Ground state of a quantum graph with one independent loop and five Dirichlet ends

The wires are AB, EH, GI of length 1; AI, CD, DE, DG, EF, AO, CO of length 2; BC, BO, GO, IO of length 4. On each, the Hamiltonian is −d²/dx². At an end marked O, ψ = 0. At the vertices A to I, ψ is continuous and its outgoing slopes add up to zero. Bound the lowest level λ₁.

Bounds are rounded outwards (lower ones down, upper ones up), and the tabulated energies are rounded up. Gaps come from the printed bounds.

The total length is 33, and cutting DE, EF or EH would isolate a part from O, so rearrangement onto an interval with one free end gives λ₁ ≥ π²/4356 ≥ 0.00226.

The torsion function w solves −w″ = 1. Its vertex values, named after the vertices, obey Σ(own − neighbour's)/ℓ = Σℓ/2, summed over a vertex's wires, of lengths ℓ:

4A − 2B − I = 5
−4A + 6B − C = 18
−B + 5C − 2D = 16
−C + 3D − E − G = 6
−D + 4E − F − 2H = 5
−E + F = 2
−2D + 7G − 4I = 14
−2E + 2H = 1
−2A − 4G + 7I = 14

So (A, B, C, D, E, F, G, H, I) = (1694, 1926, 2188, 3355, 4507, 4795, 2506, 4579, 2204)/144.

wire | ℓ | w, with x from the first end | maximum | ∫w | ∫w²
AB | 1 | 847/72 + 19x/9 − x²/2 | 107/8 at B | 12.65 | 160.3
AI | 2 | 847/72 + 133x/48 − x²/2 | 551/36 at I | 27.74 | 386.8
BC | 4 | 107/8 + 707x/288 − x²/2 | 16.39 at x = 707/288 | 2249/36 | 978.2
CD | 2 | 547/36 + 485x/96 − x²/2 | 23.30 at D | 39.16 | 777.7
DE | 2 | 3355/144 + 5x − x²/2 | 31.30 at E | 55.26 | 1537.8
DG | 2 | 3355/144 − 187x/96 − x²/2 | 23.30 at D | 41.37 | 861.5
EF | 2 | 4507/144 + 2x − x²/2 | 33.30 at F | 65.26 | 2130.4
EH | 1 | 4507/144 + x − x²/2 | 31.80 at H | 31.63 | 1000.6
GI | 1 | 1253/72 − 115x/72 − x²/2 | 17.40 at G | 263/16 | 270.6
AO | 2 | 847/72 − 703x/144 − x²/2 | 11.76 at A | 12.43 | 100.4
BO | 4 | 107/8 − 43x/32 − x²/2 | 107/8 at B | 385/12 | 318.4
CO | 2 | 547/36 − 475x/72 − x²/2 | 547/36 at C | 571/36 | 164.3
GO | 4 | 1253/72 − 677x/288 − x²/2 | 17.40 at G | 1445/36 | 505.2
IO | 4 | 551/36 − 263x/144 − x²/2 | 551/36 at I | 647/18 | 402.5

For a positive function, the least value of −w″/w is a lower bound (Barta), so λ₁ ≥ 1/max w ≥ 0.03003. As a trial state, w gives λ₁ ≤ ∫w/∫w² ≈ 488.4/9595, at most 0.05091.

Grounding one more vertex (ψ = 0 there) gives a lowest level of at most λ₂. The new torsion function peaks at 29.45 for A, 29.43 for B, 995/43 for C, 10 for D, 11.72 for E, 13.22 for F, 21.90 for G, 12.56 for H and 25.91 for I. With D grounded it has A = 16247/2102, B = 9444/1051, C = 5252/1051, E = 8, F = 10, G = 6874/1051, H = 17/2, I = 8351/1051 and peaks at F, so Barta gives λ₂ ≥ 0.100.

With more digits, the energy of w is 488.44/9594.6 ≈ 0.05091, and its variance is 33/9594.6 − 0.05091² ≈ 0.000848. Temple's bound is 0.05091 − 0.000848/(0.1 − 0.05091), so λ₁ ≥ 0.03363, above Barta's 0.03003. Each further step solves −v″ = w and replaces w by v. The table gives its energy and variance, and Temple's bound both with λ₂ ≥ 0.1 and with λ₂ ≥ 0.136, which an exact count of levels proves.

step | upper | variance | lower, with 0.1 | with 0.136 | smaller gap/upper | time so far
1 | 0.05091 | 0.000848 | 0.03363 | 0.04094 | 20% | <1 ms
2 | 0.04638 | 5.21×10⁻⁵ | 0.04540 | 0.04579 | 1.3% | 2 ms
3 | 0.0458676 | 5.9×10⁻⁶ | 0.045758 | 0.045802 | 0.14% | 4 ms
4 | 0.0458098 | 6.7×10⁻⁷ | 0.0457974 | 0.0458023 | 0.016% | 6 ms